Entropy of the five-colouring problem on a three-dimensional net with coordination 4, 5 and 6

The infinite net has sites A, B, C and D in each cell (x,y,z). The bonds are A–C, A–C(0,0,−1), A–D, A–D(0,0,−1), B–B(1,0,0), B–C(0,−1,0), B–D, B–D(0,0,−1), C–C(1,0,0), D–D(1,0,0) and their translates, where a bare letter means cell 0. Each site has one of the colours a, b, c, d, e, and δᵢⱼ is 1 for equal colours and 0 otherwise. The Boltzmann weight has a factor (1 − δᵢⱼ) for each bond. Z sums these weights on a box of N sites with free boundaries. Bound p = lim (ln Z)/N, the entropy per site.

Bounds are rounded outwards (lower ones down, upper ones up), and the gaps between them come from the printed numbers.

Label sublattices by x mod 2, and give the states a, b, c, d, e independent probabilities (1/3, 1/3, 1/3, 0, 0) on A₀, B₀, C₁ and D₁; (0, 0, 0, 1/2, 1/2) on A₁, B₁, C₀ and D₀, which breaks no exclusion. No state has an entropy above p, so p ≥ 0.8958.

Order the sites by z, then y, then x, then letter, and write the weight as a product of one factor W per site, which depends on that site and on a few earlier ones, its shield. Summing over the last site turns its W into a number R(shield), and so on backwards, so each site multiplies Z by between min R and max R. Moving a positive factor from some sites in one W to their translates in another leaves p unchanged, and can make R more even. Each site is numbered 0, and its shield 1, 2, … is the first k of its list, but always includes those before the semicolon, with which it interacts.
A: D(0,0,−1), C(0,0,−1); D(−1,0,0), C(−1,0,0), D(0,1,−1), C(0,−1,0), B(−1,0,0), D(1,0,−1)
B: B(−1,0,0), C(0,−1,0), D(0,0,−1); D(−1,0,0), A, D(1,0,−1), C(1,−1,0), D(2,0,−1)
C: A, C(−1,0,0); D(0,1,−1), D(1,1,−1), D(−1,0,0), B, D(1,0,−1), D(−1,1,−1)
D: B, A, D(−1,0,0); C, D(1,0,−1), C(1,−1,0), C(1,0,−1), D(2,0,−1)
Shield states are listed up to permuting the colours. States that break an exclusion within the shield cannot occur, and are left out.

With nothing moved, only the sites that interact with site 0 matter.
A: W = (1 − δ₀₁)(1 − δ₀₂), so R(aa) = 4, R(ab) = 3.
B: W = (1 − δ₀₁)(1 − δ₀₂)(1 − δ₀₃), so R(aaa) = 4, R(aab) = R(aba) = R(abb) = 3, R(abc) = 2.
C: W = (1 − δ₀₁)(1 − δ₀₂), so R(aa) = 4, R(ab) = 3.
D: W = (1 − δ₀₁)(1 − δ₀₂)(1 − δ₀₃), so R(aaa) = 4, R(aab) = R(aba) = R(abb) = 3, R(abc) = 2.
Hence 3 × 2 × 3 × 2 ≤ e^(4p) ≤ 4 × 4 × 4 × 4, and 0.895 ≤ p ≤ 1.387.

At k = 3, move factors from 2,3 of B to 0,3 of C and 2,3 of D to 0,3 of A.
A: W = (1 − δ₀₁)(1 − δ₀₂) · (4/3)^δ₀₃, so R(aaa) = 4, R(aab) = 4/3 + 3 = 13/3, R(aba) = R(abb) = 3, R(abc) = 4/3 + 2 = 10/3.
B: W = (1 − δ₀₁)(1 − δ₀₂)(1 − δ₀₃) · (3/4)^δ₂₃, so R(aaa) = R(aab) = R(aba) = 4×3/4 = 3, R(abb) = 3×3/4 = 9/4, R(abc) = 2.
C: W = (1 − δ₀₁)(1 − δ₀₂) · (4/3)^δ₀₃, so R(aaa) = 4, R(aab) = 4/3 + 3 = 13/3, R(aba) = R(abb) = 3, R(abc) = 4/3 + 2 = 10/3.
D: W = (1 − δ₀₁)(1 − δ₀₂)(1 − δ₀₃) · (3/4)^δ₂₃, so R(aaa) = R(aab) = R(aba) = 4×3/4 = 3, R(abb) = 3×3/4 = 9/4, R(abc) = 2.
Hence 3 × 2 × 3 × 2 ≤ e^(4p) ≤ 13/3 × 3 × 13/3 × 3, and 0.895 ≤ p ≤ 1.283.

At k = 4, move factors from 1,2 of A to 0,4 of D; 2,3 of B to 0,3 of C; 1,2 of C to 0,4 of A and 1,3 of D to 0,4 of B.
A: W = (1 − δ₀₁)(1 − δ₀₂) · (3/4)^(−δ₀₄ + δ₁₂), so R(aaab) = R(aabb) = R(aabc) = 1 + 3×3/4 = 13/4, R(abac) = R(abbc) = R(abcc) = R(abcd) = 4/3 + 2 = 10/3, and otherwise R = 3.
B: With the exclusion already obeyed on 1–4, W = (1 − δ₀₁)(1 − δ₀₂)(1 − δ₀₃) · (3/4)^(−δ₀₄ + δ₂₃), so R(aaab) = 13/4, R(aabb) = R(abab) = 3, R(aabc) = R(abac) = 4/3 + 2 = 10/3, R(abbb) = 9/4, R(abbc) = 5/2, R(abcb) = R(abcc) = 2, R(abcd) = 7/3.
C: With the exclusion already obeyed on 3–4, W = (1 − δ₀₁)(1 − δ₀₂) · (4/3)^(δ₀₃ − δ₁₂), so R(aaba) = R(aabc) = 1 + 3×3/4 = 13/4, R(abca) = R(abcb) = R(abcd) = 4/3 + 2 = 10/3, and otherwise R = 3.
D: With the exclusion already obeyed on 2–4, W = (1 − δ₀₁)(1 − δ₀₂)(1 − δ₀₃) · (4/3)^(δ₀₄ − δ₁₃), so R(aaab) = 13/4, R(aabb) = R(abba) = 3, R(aabc) = R(abbc) = 4/3 + 2 = 10/3, R(abaa) = 9/4, R(abac) = 5/2, R(abca) = R(abcc) = 2, R(abcd) = 7/3.
Hence 3 × 2 × 3 × 2 ≤ e^(4p) ≤ 10/3 × 10/3 × 10/3 × 10/3, and 0.895 ≤ p ≤ 1.204.

Next, arbitrary moved factors are optimized for each side separately, the lower one by a local search. The upper bound is then the Markov entropy decomposition, which replaces the entropy per site by that of a site given its shield. Gaps are relative to Δ ≈ 1.07, the midpoint of the best bounds.
k | shield states | p ≥ | p ≤ | gap/Δ | time
2 | 14 | 0.895 | 1.387 | 46% | 0.08 s
3 | 20 | 0.895 | 1.283 | 36% | 0.08 s
4 | 45 | 0.895 | 1.195 | 28% | 0.1 s
5 | 153 | 0.923 | 1.159 | 22% | 0.1 s
6 | 588 | 0.962 | 1.156 | 18% | 0.2 s
7 | 2,263 | 0.987 | 1.129 | 13% | 1 s
8 | 8,151 | 1.012 | 1.122 | 10% | 4 s

The table's lower bounds first beat the product state's at k = 5. The Bethe approximation, 1.0519, is not excluded by the bounds. At k = 6, the upper bound is 1.387 with nothing moved, no better with one-site factors, 1.170 with pairs, 1.158 with triples and 1.156 with four-site factors, as with all factors.